Ground state of 26 particles with the Coulomb repulsion 1/r on a ring torus

26 identical classical particles lie on the torus (ρ − 3)² + z² = 1 (ρ is the distance from the z axis). Each of the 325 pairs adds v = 1/r, with r the straight-line distance. Enclose the lowest energy E₀ over all configurations.

Bounds are rounded outwards (lower ones down, upper ones up). Gaps come from the printed bounds.

The tangent in r² at r = 5.77 gives v ≥ 0.25996 − 0.0026029r² (rounded outwards). All points lie in a ball of squared radius 16, so Σ_pairs r² ≤ 10816, and E₀ ≥ 56.3. A regular 26-gon at ρ = 4 has the distances 0.964, 1.915, 2.837, 3.718, 4.545, 5.305, 5.988, 6.584, 7.084, 7.48, 7.768, 7.942, 8. Unrounded, they give v = 1.037, 0.5223, 0.3525, 0.2690, 0.2200, 0.1885, 0.1670, 0.1519, 0.1412, 0.1337, 0.1287, 0.1259, 0.1250, so E₀ ≤ 91.01.

The best of 600 numerical descents (point group D13d), with its particles grouped by place on the meridian, and with distances and energies from the unrounded positions:
particles | ρ | z | azimuths φ (°) | nearest r | Σv within
13 | 3.683 | 0.731 | 0 28 55 83 111 138 166 194 222 249 277 305 332 | 1.71 | 19.646
13 | 3.683 | −0.731 | 14 42 69 97 125 152 180 208 235 263 291 318 346 | 1.71 | 19.646
Pairs between rows add 43.500. The total, verified and rounded up, gives E₀ ≤ 82.792.

Let K(x, x′) = Σ_m K_m(s, s′) cos m(φ − φ′), s being the place on the meridian. If each K_m is a positive semidefinite form in a few functions of s, then Σ_ij K, with i = j included, is a sum of squares. Subtracting it and sharing the one-body terms among the pairs gives E₀ ≥ 325 min [v − 2K(x, x′) + W(x) + W(x′)] with W = −K(x, x)/25. With functions adapted to the trial configuration above, a semidefinite program picks K at sampled positions, and the minimum is then bounded rigorously on small cells that cover all positions. Its dual, the relaxed optimum, is a pair distribution that no configuration need have. The table gives its (uncertified) particle count and mean z in zones cut midway between the rows above. Gaps are relative to 26a|v′(a)| = 15.2, with a = 1.71 the median nearest distance.
functions for m = 0, 1, … | relaxed optimum | lower bound | gap | seconds
4 2 2 1 1 | 12.66 at 0.24, 13.34 at −0.22 | 75.22 | 50% | 4.3
4 3 3 3 2 1 1 | 13.31 at 0.57, 12.69 at −0.6 | 80.29 | 16% | 4.6
6 5 5 5 3 3 2 2 1 1 | 12.98 at 0.71, 13.02 at −0.71 | 82.357 | 2.9% | 5.1
8 7 7 7 7 5 5 4 4 3 2 2 1 1 | 13.2 at 0.69, 12.8 at −0.71 | 82.762 | 0.20% | 13
11 9 9 9 9 9 8 7 7 5 5 4 4 3 3 2 2 1 | 13.07 at 0.71, 12.93 at −0.72 | 82.773 | 0.13% | 28

A harmonic costs nothing on a thin ring where its own sum vanishes. On the trial's first row of 13, the unrounded angles give Σ_ij cos m(φ − φ′) = 0, 0, 0, 0, 0, 0, 0, 0, 0, 0, 0, 0, 169, 0 for m = 1 to 14. Most of the best kernel's gap of 0.019 is lost in passing from sampled positions to whole cells.

In all, 82.773 ≤ E₀ ≤ 82.792, a gap of 0.13% against the tangent's 174%.